Two electrons on a ring with two barriers

Two electrons (ħ = m = 1) move in the continuum on a ring of circumference 12, with −6 ≤ x ≤ 6, in the potential v(x) = 0.5χ[−1.5, −0.5] + 2χ[0.5, 1.5], where χ is 1 on its interval and 0 elsewhere. They have the softened Coulomb repulsion w(r) = 1/√(r² + 0.25) along the chord r = (12/π)|sin(πΔx/12)|. E is the lowest singlet without flux. What does a flux Φ of half a quantum do?

Bounds, including those on w and one-electron levels, are rounded outwards (lower ones down, upper ones up). Gaps come from the printed numbers.

The lowest one-electron levels are:
Φ | orbital | free wavenumber | energy to first order in v | certified at least
0 | 1 | 0 | 0 + 0.208 | 0.043
0 | 2, 3 | ±(1/6)π | 0.137 + 0.208 ± 0.143 | 0.177, 0.362
0 | 4, 5 | ±(1/3)π | 0.548 + 0.208 ± 0.124 | 0.649, 0.821
½ | 1, 2 | ±(1/12)π | 0.034 + 0.208 ± 0.189 | 0.044, 0.169
Dropping w gives E ≥ 2 × 0.043 = 0.086, and w ≥ w(12/π) ≥ 0.259 raises that to 0.345.

A preliminary trial state gives E ≤ 0.54. Bazley's inequality w ≥ P[P(w + c)⁻¹P]⁻¹P − c holds for any projection P and shift c > 0. If P keeps the orbital products with energy under the cutoff 0.54 + c, all others stay at or above 0.54, and a finite matrix gives the bound. For the orbitals (1,1) alone, ⟨w⟩ ≈ 0.729 would become 1/0.7715 − 0.7 ≈ 0.596 at c = 0.7. The cutoff 1.24 keeps twelve singlets and gives 0.532. The best trial state's main configurations in the first eight orbitals have these uncertified weights.
orbitals | energy | in that matrix's lowest state | in the best trial state
(1,1) | 2 × 0.043 = 0.086 | 0.6012 | 0.5969
(2,2) | 2 × 0.177 = 0.354 | 0.2579 | 0.2604
(1,3) | 0.043 + 0.362 = 0.405 | 0.1340 | 0.1354
(3,3) | 2 × 0.362 = 0.724 | 0.0045 | 0.0046
(2,4) | 0.177 + 0.649 = 0.826 | 0.0011 | 0.0012
(1,2) | 0.043 + 0.177 = 0.220 | 0.0006 | 0.0006
(1,4) | 0.043 + 0.649 = 0.692 | 0.0004 | 0.0004
all others | – | 0.0003 | 0.0005

Rayleigh–Ritz gives upper bounds, and gaps are relative to w's effect, 0.447.
c | cutoff | states | lower | upper | gap | time
0.7 | 1.24 | 12 | 0.53237 | 0.53305 | 0.15% | 40 ms
3 | 3.54 | 38 | 0.53263 | 0.53275 | 0.027% | 40 ms
10 | 10.54 | 123 | 0.532673 | 0.532690 | 0.0038% | 60 ms
At the fixed cutoff 3.54, c = 0.15 gives 0.532393, c = 1.5 gives 0.532581, c = 3 gives 0.532639 and c = 3.3 gives only the omitted states' 3.54 − 3.3 = 0.24. Altogether 0.532673 ≤ E ≤ 0.532690.

The same method encloses the other states.
state | bound without w | main orbitals and weight | lower | upper | minus E
lowest triplet at Φ = 0 | 0.220 | (1,2), 96% | 0.547411 | 0.547423 | [0.014721, 0.014750]
lowest singlet at Φ = ½ | 0.088 | (1,1), 58% | 0.539264 | 0.539279 | [0.006574, 0.006606]
lowest triplet at Φ = ½ | 0.213 | (1,2), 96% | 0.540838 | 0.540854 | [0.008148, 0.008181]
The flux raises the ground state by between 0.006574 and 0.006606. The ground state is a singlet at both fluxes.

Other repulsions give:
w | ground state at Φ = 0 | at Φ = ½ | shift
0.1/√(r² + 0.25) | singlet [0.15464, 0.15466] | singlet [0.15860, 0.15861] | [0.00394, 0.00397]
0.25/√(r² + 0.25) | singlet [0.24077, 0.24078] | singlet [0.24592, 0.24594] | [0.00514, 0.00517]
0.5/√(r² + 0.25) | singlet [0.35410, 0.35411] | singlet [0.36029, 0.36031] | [0.00618, 0.00621]
1.5/√(r² + 0.25) | singlet [0.69078, 0.69080] | triplet [0.69378, 0.69380] | [0.00298, 0.00302]